Bounds on the spin states of a square of two-orbital ions with four electrons

The cluster has eight orbitals and four electrons, with model parameters in eV:
- ions A, B, C and D: orbitals a and b at ε = 0, with b raised by 0.5; U = 1.5, J = 0.3
Each atom has Σ εᵢnᵢ + U Σ nᵢ↑nᵢ↓, plus Kanamori's (U − 5J/2)nᵢnⱼ − 2J Sᵢ·Sⱼ + J(c†ᵢ↑c†ᵢ↓cⱼ↓cⱼ↑ + h.c.) for each pair of its orbitals. The hopping −t Σσ (c†ᵢσ cⱼσ + h.c.) has t = 0.6 for A(a)–B(a), B(a)–C(a), C(a)–D(a) and A(a)–D(a); t = 0.15 for A(b)–B(b), B(b)–C(b), C(b)–D(b) and A(b)–D(b).

E(S) is this finite model's lowest energy with total spin S. Which spin is lowest, and how much of the Hilbert space does a proof need?

Bounds are rounded outwards (lower ones down, upper ones up, after a tiny safety margin that can shift even round values). Unless stated otherwise, differences and percentages come from the printed numbers.

Write n(s) for an atom with n electrons and spin s. The atomic multiplets used below are
- A, B, C and D: 0(0) at 0; 1(1/2) at 0 and 0.5; 2(1) at 1.1; 2(0) at 1.417 and 2.583

Sort the states of spin S into classes by the multiplet on each atom, merging classes that differ by a symmetry of the bond pattern. If a state's parts have lengths xₖ, then ⟨H⟩ ≥ Σ fₖxₖ² − 2Σ τₖₗxₖxₗ, where fₖ is class k's atomic energy and τₖₗ, for l < k, is the norm of the hopping between two classes. So this comparison matrix's lowest eigenvalue bounds E(S) from below. H also conserves the parity of the electron count in each of {A(a), B(a), C(a), D(a)} and {A(b), B(b), C(b), D(b)}, so each parity sector can have its own matrix, and E(S) is at least the least of their bounds. Numerically a lowest state lies in (even, even) for S = 0 and 1 and (odd, odd) for S = 2. There the matrix has 33 classes for S = 0, 26 classes for S = 1 and six classes for S = 2, of which the table lists the main ones.

class | A B C D | f | τ to earlier rows, S = 0 | τ to earlier rows, S = 1 | τ to earlier rows, S = 2 | x² at the bound, S = 0 | true weight
1 | 1(1/2) 1(1/2) 1(1/2) 1(1/2) | 0 | – | – | no such state | 0.382 | 0.616
2 | 1(1/2) 1(1/2) 1(1/2) 1(1/2) | 0.5 | no such state | no such state | – | – | –
3 | 1(1/2) 1(1/2) 1(1/2) 1(1/2) | 0.5 + 0.5 = 1 | – | – | no such state | 0.0003 | <10⁻⁵
4 | 1(1/2) 1(1/2) 1(1/2) 1(1/2) | 0.5 + 0.5 = 1 | – | – | no such state | 0.005 | 0.00005
5 | 2(1) 1(1/2) 0(0) 1(1/2) | 1.1 | no such state | no such state | – | – | –
6 | 2(1) 1(1/2) 1(1/2) 0(0) | 1.1 | no such state | no such state | 1.06 to 2, 1.06 to 5 | – | –
7 | 2(0) 1(1/2) 0(0) 1(1/2) | 1.417 | – | – | no such state | 0.092 | <10⁻⁵
8 | 2(0) 1(1/2) 1(1/2) 0(0) | 1.417 | 2.00 to 1, 0.0801 to 4, 1.64 to 7 | 1.64 to 1, 0.0801 to 4, 1.64 to 7 | no such state | 0.410 | 0.345
9 | 2(1) 1(1/2) 1(1/2) 0(0) | 1.1 + 0.5 = 1.6 | 1.04 to 3, 0.212 to 4 | 1.04 to 3, 0.212 to 4 | no such state | 0.0004 | <10⁻⁵
10 | 2(1) 1(1/2) 0(0) 1(1/2) | 1.6 | 0.0490 to 8, 0.225 to 9 | 0.0490 to 8, 0.300 to 9 | no such state | 0.002 | <10⁻⁵
11 | 2(1) 1(1/2) 1(1/2) 0(0) | 1.1 + 0.5 = 1.6 | 0.260 to 3, 0.849 to 4, 0.0694 to 7, 0.900 to 10 | 0.260 to 3, 0.849 to 4, 0.0694 to 7, 1.20 to 10 | no such state | 0.002 | <10⁻⁵
12 | 2(0) 1(1/2) 1(1/2) 0(0) | 2.583 | 0.555 to 1, 0.289 to 4, 0.218 to 7, 0.177 to 10 | 0.453 to 1, 0.289 to 4, 0.218 to 7, 0.177 to 10 | no such state | 0.019 | 0.013
13 | 2(0) 0(0) 2(0) 0(0) | 2.834 | 1.64 to 8 | no such state | no such state | 0.044 | <10⁻⁵
14 | 2(0) 2(0) 0(0) 0(0) | 2.834 | 1.16 to 8 | no such state | no such state | 0.023 | 0.024
the rest | … | … | … | … | … | 0.020 | 0.002

With their entries unrounded, the whole matrices' lowest eigenvalues are at least −2.199, −1.535 and −0.594. Next, keep all states below a cut in f. Alone they give an upper bound. Keeping their coupling to the rest, whose own block is replaced by floors from its comparison matrix, gives a lower bound. For S = 0 the cuts keep 10, 200 and 332 of 336 states. The last row is a verified diagonalization, and the others took 1.1 s in all.

method | E(0) | E(1) | E(2)
classes by charge alone | ≥ −2.664 | ≥ −2.325 | ≥ −1.411
classes by multiplet | ≥ −2.199 | ≥ −1.942 | ≥ −0.594
classes by multiplet and parity | ≥ −2.199 | ≥ −1.942 | ≥ −0.594
cut at 1 eV | [−2.199, 0.001] | [−1.942, 0.001] | [−0.594, 0.001]
cut at 3 eV | [−1.585, −1.569] | [−1.470, −1.468] | [−0.594, −0.593]
cut at 6 eV | [−1.579, −1.578] | [−1.470, −1.469] | [−0.594, −0.593]
all states | [−1.5789, −1.5788] | [−1.4691, −1.4690] | [−0.5934, −0.5933]

For S = 0 the multiplet bound in the sector shown misses the last row's upper end by 0.6202 eV, or 39% of |E(0)|, which measures the gain from hopping. Making the true state's couplings between classes all negative accounts for 1% of the unrounded slack; that part is interference around loops of classes. The ground state is a singlet, and the triplet is 109.7 to 109.9 meV higher. Given its upper bound, the rows down to the cut at 3 eV already exclude the other spins shown.

With every hopping scaled, the bound by multiplet and parity and a numerical eigenvector give these brackets.

factor | E(0) | E(1) | E(2) | width/|E(0)|
0.25 | [−0.187, −0.168] | [−0.12249, −0.12222] | [−0.00001, 0.00001] | 11%
0.5 | [−0.708, −0.560] | [−0.4670, −0.4630] | [−0.00001, 0.00001] | 26%
1.5 | [−3.862, −2.697] | [−3.613, −2.602] | [−1.625, −1.327] | 43%
2 | [−5.579, −3.850] | [−5.316, −3.793] | [−2.675, −2.070] | 45%